Be₂⁷⁺ at a bond length of 1, lowest δu state: a lower bound from the local energy, built term by term

An electron moves around two fixed nuclei on the z axis: A, of charge 4, at z = −0.5, and B, of charge 4, at z = 0.5. Its distances are a from A and b from B. E is the lowest level with angular momentum 2 about the z axis that is odd in z. In atomic units, without the constant Coulomb energy between A and B,
  H = −∇²/2 + V, with V = −4/a − 4/b.
A large variational calculation gives E ≈ −1.99209 (computed), and the continuum for this symmetry starts at 0. The task is to prove a lower bound without a basis set.

Use the prolate spheroidal coordinates λ = a + b and μ = a − b, and let p = λ² − μ², so that λ ≥ 1, −1 ≤ μ ≤ 1 and V = −16λ/p. The lowest state is unique and has no nodes beyond those that its symmetry forces, so it is χ times a function of λ and μ that is even in μ, where χ = (x + iy)²z. As ∇²χ = 0, ∇²(χf) = χΔf, where Δf = ∇²f + 2∇χ·∇f/χ. Then
  |∇λ|² = 4(λ² − 1)/p, |∇μ|² = 4(1 − μ²)/p, ∇λ·∇μ = 0, Δλ = 32λ/p − 8/(λp), Δμ = 8/(μp) − 32μ/p.

The local energy of φ = χ exp(−S) is
  W = Hφ/φ = V + ΔS/2 − |∇S|²/2.
For any state ψ of this form, integration by parts gives ⟨ψ|H − W|ψ⟩ = ∫|∇ψ − ψ∇φ/φ|²/2 ≥ 0, so E ≥ inf W (Barta's inequality). Here S must be finite inside the region. It may have cusps, but no kink across a surface, which would add a delta function to W. W is concave in the coefficients of S, so optimizing them is a convex problem with one constraint for each configuration, and only a few constraints are active. Adding a multiple of f to S changes W at the rate Δf/2 − ∇S·∇f. It can raise the best bound by at most its coefficient times the sum of these rates, weighted by the active constraints' Lagrange multipliers. Limits are for ε → 0⁺. Where W diverges, the constraint is that its leading coefficient is not negative, and the rates are those of that coefficient. The rates use the printed coefficients. Multipliers and optimized values are only computed. The multipliers add up to 1, apart from those where W diverges, and negligible ones are left out. “Proved” means that W ≥ the bound, with its denominators cleared, was verified rigorously for all configurations by Bernstein subdivision. Proved bounds are rounded down, and the gaps and their percentages come from the bounds and E as printed.

Start with S = αλ, for which
  W = −4α/(λp) − 2α²(λ² − 1)/p + 16(α − 1)λ/p.
With α = 1.34, E ≥ −3.6 is proved, which leaves a gap of 1.6 to the computed E.
At the optimum, the active constraints are:
  (1) λ = 1/ε + 1, μ = 0 (far away, in the midplane): W → −2α², multiplier 1
  (2) λ = 1 + ε, μ = 1 (at B): εW → 6α − 8, multiplier 0.89

Each new term comes from a scan of simple ones, with constants sized from the variational wave function. Every candidate in turn is added, with all the coefficients roughly optimized, and one is picked by how much of the gap it closes, with a penalty for a long Δf. The other candidates shown are sampled afterwards, favouring those that gain, but leaving out any that beat it or nearly tie. Pairs of the candidates shown are tried too, though some may be skipped. A pair is kept only if it looks clearly better than those tried that include the term picked and have no tiny coefficient. The search also tries dropping a term that it added earlier, or changing any constant in it. These tries are reported only when they are adopted.

Round 1. About 35 candidates are tried for a term βf, including these:
  f = μ⁶, Δf = 24(7μ⁴ − 13μ⁶)/p.
  f = 1/λ, Δf = −24/(λp).
  f = μ²/(1 + μ²), Δf = (24(1 − 3μ²)/(1 + μ²) + 8(13μ⁴ − 7μ²)/(1 + μ²)² + 32(μ⁴ − μ⁶)/(1 + μ²)³)/p.
  f = λ/(2 + λ), Δf = (−8/(λ(2 + λ)) + 32λ/(2 + λ) + 8(2 − 5λ²)/(2 + λ)² + 8(λ³ − λ)/(2 + λ)³)/p.
  f = μ⁴/λ², Δf = 8(10μ²/λ² − μ⁴/λ⁴ − 27μ⁴/λ²)/p.
  f = λ², Δf = 24(3λ² − 1)/p. It makes ε²W → −8β² at λ = 1/ε + 1, μ = 0, so β = 0.
  f = μ²/λ, Δf = 24(1/λ − 4μ²/λ)/p.
With all the coefficients optimized again:
  f | rates at (1), (2) | weighted sum | best β | bound
  μ⁶ | 0, −36 | −32 | −0.062 | −2.97
  1/λ | 0, −6 | −5.3 | −0.54 | −2.10
  μ²/(1 + μ²) | 0, −3 | −2.7 | −0.17 | −3.11
  λ/(2 + λ) | 0, 1.3 | 1.2 | 1.5 | −2.12
  μ⁴/λ² | 0, −36 | −32 | −0.073 | −2.80
  μ²/λ | 0, −18 | −16 | −0.057 | −2.71
Keep 1/λ, so that S = αλ + β/λ.
With β = −0.6 and α = 1.026, E ≥ −2.106 is proved, which leaves a gap of 0.11.
At the optimum, the active constraints are:
  (1) λ = 3.1, μ = 1 (on the axis, 1.1 from B): multiplier 0.76
  (2) λ = 1/ε + 1, μ = 0 (far away, in the midplane): W → −2α², multiplier 0.24
Constraint (1) lies on μ = 1, where
  W = 4β/λ³ + 4β/(λ³(λ² − 1)) − 4(α + 4β)/(λ(λ² − 1)) + 16(α − 1)λ/(λ² − 1) − 2(α − β/λ²)².

Round 2. About 35 candidates are tried for a term γf, including these:
  f = μ⁴, Δf = 16(5μ² − 11μ⁴)/p.
  f = λ². It makes ε²W → −8γ² at λ = 1/ε + 1, μ = 0, so γ = 0.
  f = μ², Δf = 24(1 − 3μ²)/p.
  f = ln(10 + λ²), Δf = (24(3λ² − 1)/(10 + λ²) + 16(λ² − λ⁴)/(10 + λ²)²)/p.
With all the coefficients optimized again:
  f | rates at (1), (2) | weighted sum | best γ | bound
  μ⁴ | −5.6, 0 | −4.3 | −0.050 | −2.0107
  μ² | −2.8, 0 | −2.1 | −0.056 | −1.9925
  ln(10 + λ²) | 0.40, 0 | 0.30 | 0.064 | −2.0904
Keep μ², so that S = αλ + β/λ + γμ².
With γ = −0.0556, β = −0.26 and α = 0.99771, E ≥ −1.99249 is proved, which leaves a gap of 0.00040.

In all, S = 0.99771λ − 0.26/λ − 0.0556μ²
gives E ≥ −1.99249. The gap is 0.025% of the first one, and 0.020% of the binding energy.